Order of two Bloch levels at k = (1/2, 0) in an oblique lattice with plane group p2

A particle in the infinite continuum has H = −∇² + V, with

V = −0.2 C₁ − 0.2 C₂
C₁ = cos y
C₂ = cos(x − y)

The coordinates are the phases bᵢ·r of the cell's reciprocal basis, so ∇² = ∂x² + 0.5∂x∂y + 2∂y², with energies in units of ħ²b₁²/2m. Reciprocal vectors G = (h, j) have integer entries, and |G|² = h² + 0.5hj + 2j².

At Bloch vector k = (1/2, 0), sector A is odd under (x, y) → (−x, −y). Sector B is even under (−x, −y). Bound their lowest levels, E_A and E_B, and Δ = E_B − E_A.

Bounds and percentage ranges are rounded outwards (lower limits down, upper ones up). Percentages and bounds on Δ come from the printed numbers.

Term by term, V ≥ v = −(0.2×1 + 0.2×1) = −0.4.

Sector A has symmetrized waves of kinetic energy 0.25, 2, 2.25, …, of which seven are needed.

function | kinetic energy t | mean square
f₁ = sin(x/2) | 0.25 | 1/2
f₂ = sin(x/2 − y) | 2 | 1/2
f₃ = sin(3x/2) | 2.25 | 1/2
f₄ = sin(x/2 + y) | 2.5 | 1/2
f₅ = sin(3x/2 − y) | 3.5 | 1/2
f₆ = sin(x/2 − 2y) | 7.75 | 1/2
f₇ = sin(x/2 + 2y) | 8.75 | 1/2

C₁f₁ = (1/2) f₂ + (1/2) f₄
C₂f₁ = −(1/2) f₂ + (1/2) f₅
Vf₁ = −0.1 f₄ − 0.1 f₅
C₁f₄ = (1/2) f₁ + (1/2) f₇
C₂f₄ = (1/2) f₃ − (1/2) f₆
Vf₄ = −0.1 f₁ − 0.1 f₃ + 0.1 f₆ − 0.1 f₇

So f₁ has energy θ = 0.25, and squared couplings (after normalization) w₄ = 0.1² = 0.01 and w₅ = 0.1² = 0.01. Orthogonal to f₁ and f₄, H ≥ t + v ≥ 2 − 0.4 = 1.6. So E = 0.242 is a lower bound if the Schur complement of H − E on f₁ and f₄ is nonnegative. Each other function lowers that by at most the product of its couplings over t + v − E, which leaves 1/2 × [[a, b], [b, c]], with
a = 0.008 − 0.01/2.858 ≥ 0.0045
c = 2.258 − 0.01/1.608 − 0.01/7.108 − 0.01/8.108 ≥ 2.24914
b = −0.1
As a > 0 and ac ≥ b², E_A ≥ 0.242. From above, f₁ + u f₄ has energy (0.25 − 0.2 u + 2.5 u²)/(1 + u²), and u = 0.044 gives E_A ≤ 0.2456.

Sector B starts at t = 0.25, 2, 2.25, …, of which six are needed.

function | t | mean square
g₁ = cos(x/2) | 0.25 | 1/2
g₂ = cos(x/2 − y) | 2 | 1/2
g₃ = cos(x/2 + y) | 2.5 | 1/2
g₄ = cos(3x/2 − y) | 3.5 | 1/2
g₅ = cos(x/2 − 2y) | 7.75 | 1/2
g₆ = cos(3x/2 − 2y) | 8.75 | 1/2

C₁g₁ = (1/2) g₂ + (1/2) g₃
C₂g₁ = (1/2) g₂ + (1/2) g₄
Vg₁ = −0.2 g₂ − 0.1 g₃ − 0.1 g₄
C₁g₂ = (1/2) g₁ + (1/2) g₅
C₂g₂ = (1/2) g₁ + (1/2) g₆
Vg₂ = −0.2 g₁ − 0.1 g₅ − 0.1 g₆

Here θ = 0.25, and w₂ = 0.2² = 0.04, w₃ = 0.1² = 0.01 and w₄ = 0.1² = 0.01. Keeping g₁ and g₂, with E = 0.2187 below 2.25 − 0.4:
a = 0.0313 − 0.01/1.8813 − 0.01/2.8813 ≥ 0.02251
c = 1.7813 − 0.01/7.1313 − 0.01/8.1313 ≥ 1.77866
b = −0.2
As a > 0 and ac ≥ b², E_B ≥ 0.2187. From above, g₁ + u g₂ has energy (0.25 − 0.4 u + 2 u²)/(1 + u²), and u = 0.11 gives E_B ≤ 0.2275.

So far −0.0269 ≤ Δ ≤ −0.0145, which already puts B lower. Now let P project on a sector's n functions of least kinetic energy, listed above or not. Ritz's upper bound ignores the rest. Schur's lower bound keeps the couplings to them, but lowers V to −0.4 among them. Aronszajn's lowers W = V + 0.4 ≥ 0 to WP(PWP)⁻¹PW, and also bounds the second level, which Temple's inequality needs.

sector | n | Ritz (upper) | Schur | Aronszajn | Temple | (upper − best lower)/splitting | time
A | 1 | 0.2500 | 0.2411 | 0.2413 | 0.2351 | 39% | 3 ms
A | 3 | 0.2500 | 0.2410 | 0.2414 | 0.2385 | 38% | 3 ms
A | 7 | 0.2424725 | 0.2424651 | 0.2424652 | 0.2424390 | 0.033% | 3 ms
A | 16 | 0.24246550 | 0.24246549 | 0.24246549 | 0.24246548 | 4.5×10⁻⁵% | 3 ms
B | 1 | 0.250 | 0.212 | 0.215 | 0.209 | 156% | 3 ms
B | 3 | 0.2275 | 0.2186 | 0.2191 | 0.2162 | 37% | 3 ms
B | 7 | 0.220065 | 0.220003 | 0.220004 | 0.219803 | 0.27% | 3 ms
B | 16 | 0.22000622 | 0.22000620 | 0.22000620 | 0.22000608 | 8.9×10⁻⁵% | 3 ms

Hence −0.02245930 ≤ Δ ≤ −0.02245927, and B is lower. Among all the levels at this k (uncertified), E_A is band 2 and E_B is band 1.

First-order perturbation theory gives Δ = 0, missing the splitting. Second order gives 0.25 − 0.01/2.25 − 0.01/3.25 ≈ 0.24247863 for A, which is provably too high, by 0.058% to 0.059% of |Δ|. For B it gives 0.25 − 0.04/1.75 − 0.01/2.25 − 0.01/3.25 ≈ 0.21962149, which is provably too low, by about 1.7% of |Δ|.

Against E_A ≈ 0.242465494 (from a more precise calculation), at n = 7 the Ritz value, 0.242472413, is 0.000006919 too high and the Schur bound, 0.242465148, is 0.000000346 too low. The omitted part of the state has mean kinetic energy 8.6 and mean potential −0.01 (uncertified), where the bound assumes −0.4. Giving every omitted function the least of their kinetic energies, 7, makes the Schur bound 0.242463187, which multiplies its error by 6.7.